Stability against breakup of a biexciton with hole masses 3 and 1 and electron masses 5 and 3 in a plane

Four point charges move in a continuous plane, with H = Σ pᵢ²/2mᵢ + Σᵢ<ⱼ qᵢqⱼ/rᵢⱼ and ħ = 1. Particles 1 to 4 have charges −1, +1, −1, +1 and masses 5, 3, 3, 1. E is the bottom of the spectrum, at zero total momentum. Labels such as 12 name groups of particles. Is there a bound state, and by how much?

All bounds are rounded outwards (lower ones down, upper ones up), with T and the required −V rounded up. Percentages come from the printed numbers and, except the first trial function's, are rounded down.

By the HVZ theorem the continuum starts at the lowest breakup into two fragments. A trial energy proves binding only against lower bounds on those. A fragment with no attraction counts as 0, and a pair with attraction −g/r and ν = 1/mᵢ + 1/mⱼ has −2g²/ν. Triples are bounded below by a verified local energy (Barta) or by their pairs. Upper bounds come from Gaussians or from their own breakups. Rounded outwards:
12: g = 1, ν = 8/15, energy −3.75
14: g = 1, ν = 1.2, energy [−1.6667, −1.6666]
23: g = 1, ν = 2/3, energy −3
34: g = 1, ν = 4/3, energy −1.5
123: [−3.9282, −3.8980], at least 3.9% below its pair 12
124: [−3.7592, −3.7500], not shown to be below its pair 12
134: [−1.8659, −1.8509], at least 11% below its pair 14
234: [−3.0092, −3.0004], at least 0.013% below its pair 23

The breakups are:
fragments | their charges | energy
12 + 34 | 0, 0 | −5.25
14 + 23 | 0, 0 | [−4.6667, −4.6666]
123 + 4 | −1, +1 | [−3.9282, −3.8980]
124 + 3 | +1, −1 | [−3.7592, −3.7500]
234 + 1 | +1, −1 | [−3.0092, −3.0004]
134 + 2 | −1, +1 | [−1.8659, −1.8509]
13 + 24 | −2, +2 | 0
The lowest is 12 + 34.

A first trial function is exp(−Σ aᵢⱼrᵢⱼ²), with a₁₂ = 5.5, a₁₄ = 0.0073, a₂₃ = 0.024, a₃₄ = 0.88 and the rest zero. Its kinetic energy is Σaν ≈ (5.5 × 8/15 + 0.0073 × 1.2 + 0.024 × 2/3 + 0.88 × 4/3) ≈ 4.13. Each ⟨1/r⟩ is √(2π/Ω), where Ω is the pair's resistance in a network of conductances aᵢⱼ: Ω₁₂ = 0.1816, Ω₁₃ = 32.12, Ω₁₄ = 32.72, Ω₂₃ = 32.02, Ω₂₄ = 32.62, Ω₃₄ = 1.129. The potential energy is −5.882 + 0.4423 − 0.4382 − 0.4430 + 0.4389 − 2.359 ≈ −8.24. The total, about −4.11, is 22% short of −5.2500.

Sums of such Gaussians, with every aᵢⱼ locally optimized as a random search adds terms, under a growing cap on their widths, give in ball arithmetic the upper bounds U. Margins are relative, and rounded down.
Gaussians | U | margin below −5.2500 | seconds
1 | −4.11 | −21.8% | 0.04
3 | −4.96 | −5.53% | 0.1
8 | −5.20 | −0.953% | 0.3
20 | −5.4553 | 3.91% | 0.6
60 | −5.5200 | 5.14% | 1.5
200 | −5.5277 | 5.28% | 6.1

U first passes −5.2500 with 20 Gaussians. The system is bound, by at least 0.277. A separate splitting of H into triples gives E ≥ −6.486, so the binding energy is at most 1.24.

In the last trial state (⟨1/r⟩ is rounded so as to raise the energy, and ⟨r⟩ is uncertified):
pairs | qᵢqⱼ | ⟨1/r⟩ | ⟨r⟩ | ⟨r⟩ of the pair alone
12 | −1 | 6.3020 | 0.346 | 0.267
13 | +1 | 2.1392 | 0.729 | –
14 | −1 | 2.3901 | 0.819 | 0.600
23 | −1 | 3.5799 | 0.636 | 0.333
24 | +1 | 1.8648 | 0.876 | –
34 | −1 | 2.7871 | 0.694 | 0.667
Its potential energy is thus V ≤ −11.055, and its kinetic energy is found to be T ≤ 5.8140/m₁ + 6.6049/m₂ + 2.5993/m₃ + 1.2969/m₄. For other masses the same state, best dilated, gives E ≤ −V²/(4T). That proves binding if it's below each breakup whose fragments don't have opposite charges, since a 1/r tail binds any that do. For example:
change | T | E ≤ | those breakups ≥ | verdict
m₁ × 0.8 | 5.8185 | −5.251 | −4.929 (12 + 34) | bound
m₁ × 1.25 | 5.2953 | −5.769 | −5.555 (12 + 34) | bound
m₂ × 0.8 | 6.0782 | −5.026 | −4.744 (12 + 34) | bound
m₂ × 1.25 | 5.0875 | −6.005 | −5.786 (12 + 34) | bound
m₃ × 0.8 | 5.7444 | −5.318 | −5.162 (12 + 34) | bound
m₃ × 1.25 | 5.3545 | −5.706 | −5.329 (12 + 34) | bound
m₄ × 0.8 | 5.8520 | −5.220 | −5.014 (12 + 34) | bound
m₄ × 1.25 | 5.2684 | −5.799 | −5.515 (12 + 34) | bound
At the original masses it's enough that −V ≥ 10.775 > √(4 × 5.5278 × 5.2500). The repulsions add up to at most 4.004 and can only raise thresholds, so they could all be 6.9% stronger.